Band bottom of a hexagonal array of quantum dots with plane group p3

A particle in the infinite continuum has H = −∇²/(4π²) + V. The cell is spanned by two unit vectors 120° apart. With centres in fractional coordinates, V = −15 in a disc of radius 0.07 centred at (1/3, 2/3); V = −15 in discs of radius 0.15 centred at (0, 1/4), (1/4, 0) and (3/4, 3/4); and V = 0 elsewhere. Bound its least energy E₀.

Bounds are rounded outwards (lower ones down, upper ones up), and each term in a sum's upper bound is rounded up. Percentage widths come from the printed numbers.

The discs fill f = π×0.07²/(√3/2) ≈ 0.01778 and 3×π×0.15²/(√3/2) ≈ 0.24486 of the cell. So ⟨V⟩ ≈ −3.9396, its variance is σ² ≈ 43.57, and −15 ≤ E₀ ≤ −3.93. Wave vectors are listed in the reciprocal basis, so exp(2πi G·r) is periodic for integers G = (h, j), and |G|² = (4/3)[h² + hj + j²]. The ground state is periodic, and every wave but the constant has kinetic energy t = |G|² ≥ 4/3. Temple's bound fails, since 4/3 − 15 doesn't exceed ⟨V⟩. Capping all those t at 4/3 lowers H to 4/3 + V minus 4/3 times the projector on the constant. So E is a lower bound if 4/3 + V − E is positive, with harmonic mean at least 4/3. At E = −14.05 that mean is 1/(0.01778/(4/3 − 0.95) + 0.24486/(4/3 − 0.95) + 0.73736/(4/3 + 14.05)) ≈ 1.364.

The Fourier coefficients are V(G) = Σ V f F S, where F = 2J₁(x)/x at x = 2π|G| × radius, and S is the mean of exp(−2πi G·r) over the centres. Let w sum |V(G)|² over a set of equivalent G, so that by Parseval the w total σ². Off the constant, H ≥ t − 15, so by the Schur complement any E below −41/3 with Σ w/(t − 15 − E) ≤ ⟨V⟩ − E is a lower bound. Try E = −14.82, with F and w calculated from unrounded values:

G | count | t | x | F | S | w | w/(t − 0.18) ≤
(1, 0) | 6 | 4/3 | 0.51, 1.09 | 0.968, 0.859 | −0.5 − 0.866i, 0.333 | 5.408 | 4.690
(1, 1) | 6 | 4 | 0.88, 1.88 | 0.906, 0.617 | 1, −0.333 − 0.667i | 15.28 | 4.000
(2, 0) | 6 | 16/3 | 1.02, 2.18 | 0.876, 0.514 | −0.5 + 0.866i, −0.333 | 3.584 | 0.696
(1, 2) | 6 | 28/3 | 1.34, 2.88 | 0.791, 0.266 | −0.5 + 0.866i, −0.333 − 0.667i | 2.430 | 0.266
(2, 1) | 6 | 28/3 | 1.34, 2.88 | 0.791, 0.266 | −0.5 − 0.866i, −0.333 − 0.667i | 5.282 | 0.578
(3, 0) | 6 | 12 | 1.52, 3.26 | 0.737, 0.144 | 1, 0.333 | 0.833 | 0.071
(2, 2) | 6 | 16 | 1.76, 3.77 | 0.660, 0.013 | 1, −0.333 | 0.153 | 0.010
(1, 3) | 6 | 52/3 | 1.83, 3.92 | 0.636, −0.019 | −0.5 − 0.866i, 0.333 | 0.199 | 0.012
(3, 1) | 6 | 52/3 | 1.83, 3.92 | 0.636, −0.019 | −0.5 + 0.866i, 0.333 | 0.199 | 0.012

The remaining 10.2, or 23% of σ², has t ≥ 64/3 and adds at most 0.483. The total, 10.818, is under ⟨V⟩ − E ≥ 10.880, so E₀ ≥ −14.82, which is worse than −14.05.

Now keep all waves below t = Λ, and write [g] for a function's matrix in them. Schur's bound subtracts ([V²] − [V]²)/(Λ − 15 − E) from [V]. Capping the kinetic energy at Λ replaces [V] by [1/(Λ + V − E)]⁻¹ − Λ + E, since a positive g is at least [1/g]⁻¹. Either way, E is a lower bound if t plus that matrix has no eigenvalue below E.

waves | Λ | Ritz (upper) | Schur | capped | width/(⟨V⟩ − E₀) | time
1 | 4/3 | −3.93 | −17.01 | −14.05 | 141% | 8 ms
7 | 4 | −6.22 | −16.49 | −12.62 | 89% | 6 ms
19 | 28/3 | −9.78 | −14.00 | −11.59 | 25% | 8 ms
73 | 28 | −11.05 | −11.34 | −11.26 | 2.9% | 31 ms
199 | 76 | −11.106 | −11.163 | −11.157 | 0.71% | 0.2 s
595 | 676/3 | −11.1236 | −11.1334 | −11.1331 | 0.13% | 2.8 s

So −11.1331 ≤ E₀ ≤ −11.1236. From 73 waves on, the width falls about as Λ^−1.5. The Ritz state has kinetic energy 2.8, and 0.0034% and 93% of its weight in the two sets of discs, which fill 1.8% and 24%.

Second-order perturbation theory has Σw/t ≈ 4.056 + 3.820 + 0.672 + 0.260 + 0.566 + 0.069 + 0.010 + 0.011 + 0.011, plus at most 0.479. Its energy, in [−13.90, −13.41], is provably too low.

At other strengths:

V scaled by | ⟨V⟩ | capped, one wave | E₀ from 199 waves
−1 | 3.94 | 0.32 | [0.959, 0.972]
0.25 | −0.98 | −2.88 | [−1.690, −1.683]
1 | −3.94 | −14.05 | [−11.157, −11.106]
4 | −15.76 | −59.03 | [−55.12, −54.89]